Gap of an XYZ ferromagnet at its factorizing field on the ruby lattice 3.4.6.4

Spins ½ sit on the ruby lattice 3.4.6.4 (each site has 2 hexagon bonds and 2 triangle bonds). H sums a term h over the bonds: P + 3Q on hexagon bonds and 2P + 6Q on triangle bonds, where P projects on 3|↑↑⟩ − 4|↓↓⟩ and Q on the singlet. Bound the least nonzero level Δ in the limit of large tori.

All bounds are rounded outwards (lower ones down, upper ones up). The percentage width comes from the printed bounds.

In Pauli matrices, h = 1 − (99/100)XX′ − (51/100)YY′ − (1/2)ZZ′ − (7/100)(Z + Z′) on hexagon bonds and h = 2 − (99/50)XX′ − (51/50)YY′ − ZZ′ − (7/50)(Z + Z′) on triangle bonds. The two uniform products of |↑⟩ ± (√3/2)|↓⟩ have zero energy, and overlap by 1/7 per site.

Upper bounds. Call one ground state's spin 0 and the orthogonal spin 1. Then h on hexagon bonds gives 01 the energy 99/50 and 11 the energy 1/25, with amplitude −51/50 for 01 ↔ 10 and −2√3/25 for 01 ↔ 11; h on triangle bonds gives 01 the energy 99/25 and 11 the energy 2/25, with amplitude −51/25 for 01 ↔ 10 and −4√3/25 for 01 ↔ 11. Waves of a few flips become orthogonal to both ground states on large tori. One flip spread evenly over all sites costs 2 × 24/25 + 2 × 48/25 = 144/25. The normalized uniform waves of one flip, two on hexagon bonds and two on triangle bonds have the matrix [[144/25,−4√3/25,−8√3/25], [−4√3/25,496/25,0], [−8√3/25,0,296/25]], whose lowest level gives Δ ≤ 5.71. Bloch waves of all configurations within 1, 2 moves of one flip (18, 74 per cell, 0.05 s) give 5.71, 5.70, and 98.7% of the best one's weight is on single flips. Allowing up to 4 moves gains nothing in the first 3 digits.

Lower bounds come from H² ≥ γH. In H², products of disjoint bonds are ≥ 0, and adjacent ones obey {h,h′} ≥ −c(h + h′), with c set by the worse parity sector of three spins:
hexagon then hexagon, on ↓↑↑, ↑↓↑, ↑↑↓, ↓↓↓: h + h′ = [[93,−75,0,−24], [−75,150,−75,0], [0,−75,93,−24], [−24,0,−24,64]]/50, {h,h′} = [[2700,−6975,6201,−2568], [−6975,11250,−6975,3600], [6201,−6975,2700,−2568], [−2568,3600,−2568,2048]]/2500, c = 0.7529 ≤ 0.753
hexagon then triangle, on ↓↑↑, ↑↓↑, ↑↑↓, ↓↓↓: h + h′ = [[111,−75,0,−48], [−75,225,−150,0], [0,−150,168,−24], [−48,0,−24,96]]/50, {h,h′} = [[2700,−6975,6201,−2568], [−6975,11250,−6975,3600], [6201,−6975,2700,−2568], [−2568,3600,−2568,2048]]/1250, c = 1.080 ≤ 1.08
triangle then triangle, on ↓↑↑, ↑↓↑, ↑↑↓, ↓↓↓: h + h′ = [[93,−75,0,−24], [−75,150,−75,0], [0,−75,93,−24], [−24,0,−24,64]]/25, {h,h′} = [[2700,−6975,6201,−2568], [−6975,11250,−6975,3600], [6201,−6975,2700,−2568], [−2568,3600,−2568,2048]]/625, c = 1.506 ≤ 1.506
Also h ≤ h² ≤ 3h on hexagon bonds and 2h ≤ h² ≤ 6h on triangle bonds. So the weakest bonds, the triangle ones, are left with γ = 2 − 4 × 1.08 − 2 × 1.506 ≈ −5.3, which proves nothing.

Knabe's argument squares the star of bonds at each site, which counts each adjacent pair once and each h² twice. The star of 4 has gap ≥ 1.633. Then the weakest bonds, the triangle ones, are left with γ = 1.633 + 1.633 − 6 ≈ −2.7, which proves nothing.
The triangles of bonds have gap 86/25. Square each instead, correct the count of h², and pay c for the adjacent pairs left over. Then the weakest bonds, the hexagon ones, are left with γ = 1 − 4 × 1.08 − 2 × 0.753 ≈ −4.8, which proves nothing.

A semidefinite program instead splits H² − γH, sharing out its nearby products and each P and Q among clusters so that every cluster's operator is ≥ 0:
clusters added | shapes so far | unknown weights | Δ ≥ | seconds
three connected sites | 4 | 12 | fails (≈ −0.97) | 0.02
a site with its neighbours and all their mutual bonds | 5 | 24 | 1.36 | 0.08
loops of 3, 4 and 6 sites | 7 | 36 | 3.16 | 0.1
all connected sets of 4 | 16 | 113 | 3.62 | 0.2
all connected sets of 5 | 42 | 484 | 4.15 | 1
Without the products of disjoint bonds, the last row would give 1.36.

So 4.15 ≤ Δ ≤ 5.70, a width of 27% of the upper bound.